Is the ground state in a magnetic field rotationally symmetric?

(a) A particle in the plane has H = −∇² − BL + B²r²/4 + v, with L its angular momentum, B = 2 and v = r + 4/r². Let E(m) be its lowest energy with L = m. Without a field the ground state has m = 0. Prove or refute that it still has.
(b) As in (a), with B = 3.
(c) As in (a), with B = 4.

Bounds are rounded outwards (lower ones down, upper ones up). Differences and percentages come from the rounded numbers as printed.

(a) For ψ = rᵐe^(imθ)f(r) with m ≥ 0, f is a radial function in 2m + 2 dimensions with V = v + B²r²/4 − mB, and E(−m) = E(m) + 2mB.

For m = 4, V = r² + r − 8 + 4/r². Take f = φ = r⁶ e^(−5r), so that f′/φ = 6/r − 5. Averaging over the normalized φ², ⟨rⁿ⁺¹⟩/⟨rⁿ⟩ = (n + 22)/10, so ⟨1/r²⟩ = 5/21, ⟨1/r⟩ = 10/21, ⟨r⟩ = 11/5 and ⟨r²⟩ = 253/50. Then
  kinetic = ⟨25 − 60/r + 36/r²⟩ = 25 − 200/7 + 60/7 = 5
  potential = ⟨r² + r − 8 + 4/r²⟩ = 253/50 + 11/5 − 8 + 20/21 = 223/1050
and E(4) ≤ 5 + 223/1050 = 5473/1050 < 5.22.

For m = 0, V = r² + r + 4/r². For real W(r), integrating ‖ψ′ + Wψ‖² by parts gives H = A†A + U, with A = d/dr + W and U = V + div W − W², where div W = W′ + W/r (it is enough to treat ψ that vanish near r = 0). As A†A ≥ 0, E(0) ≥ inf U, and a number lies under U if the difference can be written with no negative term. With W = ar, U = (1 − a²)r² + r + 2a + 4/r², and inf U is largest near a = 0.522. For W = r/2,
  div W = 1 and W² = r²/4
  U = 3r²/4 + r + 1 + 4/r²
  r²(U − 35/6) = 3r⁴/4 + r³ − 29r²/6 + 4 = (r − 4/3)²(3r²/4 + 3r + 3/2) + (1/3)(r − 2)² ≥ 0
so E(0) ≥ 35/6 > 5.83.

So the claim is false. Uncertified, the levels for m = 0 to 5 are 7.607, 6.148, 5.495, 5.243, 5.174 and 5.190. The proved E(0) − E(4) ≥ 5.83 − 5.22 = 0.61 is 25% of the numerical difference.

(b) For m = 5, V = 9r²/4 + r − 15 + 4/r². Take f = φ = r⁶ e^(−6r), so that f′/φ = 6/r − 6. Averaging over the normalized φ², ⟨rⁿ⁺¹⟩/⟨rⁿ⟩ = (n + 24)/12, so ⟨1/r²⟩ = 72/253, ⟨1/r⟩ = 12/23, ⟨r⟩ = 2 and ⟨r²⟩ = 25/6. Then
  kinetic = ⟨36 − 72/r + 36/r²⟩ = 36 − 864/23 + 2592/253 = 2196/253
  potential = ⟨9r²/4 + r − 15 + 4/r²⟩ = 75/8 + 2 − 15 + 288/253 = −5033/2024
and E(5) ≤ 2196/253 − 5033/2024 = 545/88 < 6.20.

For m = 0, V = 9r²/4 + r + 4/r². With W = ar, U = (9/4 − a²)r² + r + 2a + 4/r², and inf U is largest near a = 0.733. For W = r,
  div W = 2 and W² = r²
  U = 5r²/4 + r + 2 + 4/r²
  r²(U − 38/5) = 5r⁴/4 + r³ − 28r²/5 + 4 = r(r − 4/3)²(5r/4 + 13/3) + (56/15)(r − 65/63)² + 44/1701 ≥ 0
so E(0) ≥ 38/5 = 7.6.

So the claim is false. Uncertified, the levels for m = 0 to 5 are 10.332, 8.096, 7.006, 6.496, 6.257 and 6.152. The proved E(0) − E(5) ≥ 7.6 − 6.2 = 1.4 is 33% of the numerical difference.

(c) For m = 5, V = 4r² + r − 20 + 4/r². Take f = φ = r⁴ e^(−6r), so that f′/φ = 4/r − 6. Averaging over the normalized φ², ⟨rⁿ⁺¹⟩/⟨rⁿ⟩ = (n + 20)/12, so ⟨1/r²⟩ = 8/19, ⟨1/r⟩ = 12/19, ⟨r⟩ = 5/3 and ⟨r²⟩ = 35/12. Then
  kinetic = ⟨36 − 48/r + 16/r²⟩ = 36 − 576/19 + 128/19 = 236/19
  potential = ⟨4r² + r − 20 + 4/r²⟩ = 35/3 + 5/3 − 20 + 32/19 = −284/57
and E(5) ≤ 236/19 − 284/57 = 424/57 < 7.44.

For m = 0, V = 4r² + r + 4/r². With W = ar, U = (4 − a²)r² + r + 2a + 4/r², and inf U is largest near a = 0.947. For W = r,
  div W = 2 and W² = r²
  U = 3r² + r + 2 + 4/r²
  r²(U − 19/2) = 3r⁴ + r³ − 15r²/2 + 4 = (r − 1)²(3r² + 7r + 7/2) + 1/2 ≥ 0
so E(0) ≥ 19/2 = 9.5.

So the claim is false. Uncertified, the levels for m = 0 to 5 are 13.161, 10.154, 8.638, 7.884, 7.491 and 7.278. The proved E(0) − E(5) ≥ 9.5 − 7.44 = 2.06 is 35% of the numerical difference.